Partition function of an Ising antiferromagnet on a bipyramid over a 6-gon

Spins σ = ±1 on sites a to h have H = −ΣJσσ′ over 18 bonds.
J = −1: ab, ac, ad, ae, af, ag, bc, bg, bh, cd, ch, de, dh, ef, eh, fg, fh, gh
Bound ln Z at kT = 2.

Bounds are rounded outwards (lower ones down, upper ones up), and the gaps between them come from the printed numbers.

As a trial state, keep only the tree ad, ag, bc, bh, dh, ef, fh. Correlations multiply along it, with t = tanh(1/2) = 0.4621, so the other bonds' J⟨σσ⟩ are: ab via dh, t³; ac via dhb, −t⁴; ae via dhf, −t⁴; af via dh, t³; bg via hda, −t⁴; cd via bh, t³; ch via b, −t²; de via hf, t³; eh via f, −t²; fg via hda, −t⁴; gh via ad, t³. Gibbs–Bogoliubov adds (−2t² + 5t³ − 4t⁴)/T to 8 ln 2 + 7 ln cosh(1/2), so ln Z ≥ 6.327. Retuning the tree's correlations gives 6.403, with dh moving most, to −0.69.

If a random tree contains each bond with probability ρ, then H is the mean of tree models with couplings J/ρ, and convexity bounds ln Z from above. With the three trees
ac, ae, ag, bh, de, dh, fg
ag, bc, cd, de, ef, eh, gh
ab, ad, af, bg, ch, ef, fh
equally likely, ln Z ≤ 8 ln 2 + 5 ln cosh(3/2) + 2 ln cosh(3/4) ≤ 10.339. Over all 8,100 spanning trees, ρ is the effective resistance: 67/180 on ab, ac, ad, ae, af, ag, bh, ch, dh, eh, fh, gh; 19/45 on bc, bg, cd, de, ef, fg. That gives 10.215.

Any n sites can hold Σρ ≤ n − 1, and within that limit the best ρ evens out |J|/ρ. The densest part is the whole graph, with Σ|J| = 18 for seven tree bonds. So ln Z ≤ 8 ln 2 + 7 ln cosh(9/7) ≤ 10.209, whatever the signs.

Splitting Z by the relative signs of some spins merges them into one, which feels the sum of their fields. Each line bounds one branch's ln Z with its own best ρ, after any constant ΣJσσ′/T among the merged spins.
b = c: field −2a − d − g − 2h; −1/2 + 7 ln 2 + 6 ln cosh(17/12) ≤ 9.0361
b = −c: field d − g; 1/2 + 7 ln 2 + 5 ln cosh(11/10) + ln cosh(1) ≤ 8.3455
b = c = a: field −2d − e − f − 2g − 2h; −3/2 + 6 ln 2 + 5 ln cosh(3/2) ≤ 6.937
b = c = −a: field e + f − 2h; 1/2 + 6 ln 2 + 3 ln cosh(7/6) + 2 ln cosh(1) ≤ 7.225
b = −c = a: field −e − f − 2g; 1/2 + 6 ln 2 + 4 ln cosh(9/8) + ln cosh(1) ≤ 7.221
b = −c = −a: field 2d + e + f; 1/2 + 6 ln 2 + 4 ln cosh(9/8) + ln cosh(1) ≤ 7.221
b = c = a = e: field −3d − 2f − 2g − 3h; −2 + 5 ln 2 + 4 ln cosh(7/4) ≤ 5.813
b = c = a = −e: field −d − 2g − h; −1 + 5 ln 2 + 4 ln cosh(1) ≤ 4.201
b = c = −a = e: field −d − 3h; 1 + 5 ln 2 + ln cosh(3/2) + ln cosh(1) + 2 ln cosh(3/4) ≤ 6.272
b = c = −a = −e: field d + 2f − h; 5 ln 2 + 4 ln cosh(1) ≤ 5.201
b = −c = a = e: field −d − 2f − 2g − h; 5 ln 2 + 3 ln cosh(4/3) + ln cosh(1) ≤ 6.022
b = −c = a = −e: field d − 2g + h; 1 + 5 ln 2 + 4 ln cosh(1) ≤ 6.201
b = −c = −a = e: field d − h; 1 + 5 ln 2 + 4 ln cosh(3/4) ≤ 5.499
b = −c = −a = −e: field 3d + 2f + h; 5 ln 2 + ln cosh(3/2) + 2 ln cosh(5/4) + ln cosh(1) ≤ 6.027
The table sums Z over these branches and those of further splits, giving each its own retuned tree for the lower bound. The spins are picked greedily for the upper bound, in an untimed search. Gaps are relative to ln Z − 8 ln 2, which by enumeration is 1.457.
spins merged | ln Z ≥ | ln Z ≤ | gap | time
bc | 6.607 | 9.443 | 195% | 0.09 s
bca | 6.765 | 8.545 | 122% | 0.1 s
bcae | 6.869 | 7.893 | 70% | 0.2 s
bcaeh | 6.944 | 7.332 | 27% | 0.3 s

Of twelve rings of 3 bonds, all are frustrated; of 27 rings of 4 bonds, none is frustrated. Enumeration gives the levels −6 (×40), −2 (×96), 2 (×90), 6 (×16), … and ln Z = 7.002. Bethe's choice ρ = 1 gives 7.707, which the bounds already show to be too high. At other temperatures, without branching, ln Z is bounded as follows.
T | tree ≥ | exact | reweighted ≤
8 | 5.59 | 5.67 | 5.91
4 | 5.75 | 5.98 | 6.91
1 | 8.82 | 9.73 | 18.74
1/2 | 14.77 | 15.69 | 36.70